Bound states of a network with eight attractive vertices and three leads

The wires are BD, EG, FM, GH, GJ, HI, IK, JL of length 1; AB, AC, CE, DF, LM of length 2. Half-infinite leads start at D (two of them) and E. A continuous ψ has the energy ∫ψ′² + Σαψ(vertex)², with α = −3 at E, F and G; α = −2 at B, C, D, H and I; α = 0 at K; α = 2 at A, J, L and M. Count the levels λ = −κ² below the continuum, and bound them.

Bounds on λ and κ are rounded outwards (lower ones down, upper ones up), and for the supersolution κ coth κℓ is rounded down and κ/sinh κℓ up. Percentages and factors come from the printed bounds, and are rounded up.

For given vertex values, named after the vertices, the least energy is approached with ψ linear on the wires and nearly constant on the leads:

3A² − B²/2 − C² − D²/2 − 3E²/2 − 3F²/2 + 4J² + K² + 7L²/2 + 7M²/2 − AB − AC − 2BD − CE − DF − 2EG − 2FM − 2GH − 2GJ − 2HI − 2IK − 2JL − LM
= (K − I)² − (I + H)² + (H − G)² + 3(A − B/6 − C/6)² − (7/12)(B + C/7 + 12D/7)² − (15/14)(C − 2D/15 + 7E/15)² + (37/30)(D − 2E/37 − 15F/37)² − (47/37)(E + F/47 + 37G/47)² − (80/47)(F − G/80 + 47M/80)² − (17/80)(G + 80J/17 + M/17)² + (148/17)(J − 17L/148 + M/148)² + (501/148)(L − 73M/501)² + (2012/501)M².

With six negative squares, there are exactly six negative levels.

Cutting every wire at its midpoint lowers all levels, and forcing ψ = 0 at a vertex's neighbours raises the lowest. Either way, each attractive vertex is left at the centre of a star, whose κ solves one equation.

vertex | cut star | pinned star
B | κ[tanh(κ/2) + tanh(κ)] = 2, κ ≤ 1.362 | κ[coth(κ) + coth(2κ)] = 2, κ ≥ 0.742
C | κ[2 tanh(κ)] = 2, κ ≤ 1.2 | κ[2 coth(2κ)] = 2, κ ≥ 0.957
D | κ[2 + tanh(κ/2) + tanh(κ)] = 2, κ ≤ 0.685 | κ[2 + coth(κ) + coth(2κ)] = 2, κ ≥ 0.224
E | κ[1 + tanh(κ/2) + tanh(κ)] = 3, κ ≤ 1.249 | κ[1 + coth(κ) + coth(2κ)] = 3, κ ≥ 0.854
F | κ[tanh(κ/2) + tanh(κ)] = 3, κ ≤ 1.803 | κ[coth(κ) + coth(2κ)] = 3, κ ≥ 1.4
G | κ[3 tanh(κ/2)] = 3, κ ≤ 1.544 | unbound: Σ1/ℓ = 3 ≥ 3
H, I | κ[2 tanh(κ/2)] = 2, κ ≤ 1.544 | unbound: Σ1/ℓ = 2 ≥ 2

So −3.26 ≤ λ₁ ≤ −1.96.

For given vertex values, the least energy plus κ²∫ψ² is a quadratic form. Its matrix Q has the diagonal α + κ×(leads) + Σκ coth κℓ and the off-diagonals −κ/sinh κℓ. At κ = 1.47, (κ coth κℓ, κ/sinh κℓ) is (1.634, 0.714) for ℓ = 1; (1.478, 0.156) for ℓ = 2. Rounded down and applied to (1, 1, 1, 1, 2, 21, 3, 4, 4, 1, 2, 1, 3), Q gives

A: 4.956×1 − 0.156×(1 + 1) = 4.644
B: 1.112×1 − 0.156×1 − 0.714×1 = 0.242
C: 0.956×1 − 0.156×(1 + 2) = 0.488
D: 4.052×1 − 0.714×1 − 0.156×21 = 0.062
E: 1.582×2 − 0.156×1 − 0.714×3 = 0.866
F: 0.112×21 − 0.156×1 − 0.714×3 = 0.054
G: 1.902×3 − 0.714×(2 + 4 + 1) = 0.708
H: 1.268×4 − 0.714×(3 + 4) = 0.074
I: 1.268×4 − 0.714×(4 + 2) = 0.788
J: 5.268×1 − 0.714×(3 + 1) = 2.412
K: 1.634×2 − 0.714×4 = 0.412
L: 5.112×1 − 0.714×1 − 0.156×3 = 3.93
M: 5.112×3 − 0.714×21 − 0.156×1 = 0.186

Such a positive vector with no negative row (a supersolution) makes Q positive semidefinite, so λ₁ ≥ −2.1609. In general Q has one negative pivot for each level below −κ². Take the pivots from A to M.

At κ = 1.467 they are 4.95, 1.10, 0.946, 3.58, 1.55, 0.100, 1.57, 0.937, 0.719, 4.74, 0.908, 5.00, 0.0097, and at 1.466 the negative one is M's −0.088, so −2.1521 ≤ λ₁ ≤ −2.1491.
At κ = 1.388 they are 4.80, 0.965, 0.791, 3.18, 1.32, −0.038, 1.30, 0.726, 0.393, 4.02, 0.024, 3.95, 19.2, and at 1.387 the negative ones are F's −0.040 and K's −0.0039, so −1.9266 ≤ λ₂ ≤ −1.9237.
At κ = 1.123 they are 4.30, 0.524, 0.283, 1.51, 0.456, −0.501, −0.298, 3.02, 0.556, 4.69, 0.020, 3.19, 5.86, and at 1.122 the negative ones are F's −0.50, G's −0.32 and K's −0.0076, so −1.2612 ≤ λ₃ ≤ −1.2588.
At κ = 0.985 they are 4.05, 0.309, 0.028, −0.172, −0.804, 0.769, 0.658, −0.501, 2.07, 4.22, 0.805, 4.12, 1.29, and at 0.984 the negative ones are D's −0.20, E's −0.99, H's −1.1 and M's −3.8, so −0.9703 ≤ λ₄ ≤ −0.9682.
At κ = 0.924 they are 3.94, 0.218, −0.083, −1.29, 1.32, −0.695, 0.239, −2.63, 0.827, 3.86, 0.037, 2.37, 5.05, and at 0.923 the negative ones are C's −0.085, D's −1.3, F's −0.70, H's −2.8 and L's −34, so −0.8538 ≤ λ₅ ≤ −0.8519.
At κ = 0.27 they are 3.10, −0.501, −0.967, 2.08, −0.926, −1.54, 1.13, −0.818, 1.24, 3.22, 0.023, 0.433, 3.34, and at 0.269 the negative ones are B's −0.50, C's −0.97, E's −0.93, F's −1.5, H's −0.82 and L's −0.095, so −0.07290 ≤ λ₆ ≤ −0.07236.

Against those upper bounds, κ² of the deepest cut stars overstates the binding energies by at most 52%, 24%, 90%, a factor of 2.5, a factor of 2.2 and a factor of 22, and the supersolution, with κ set just above the numerical ground state's, overstates the first by at most 0.55%.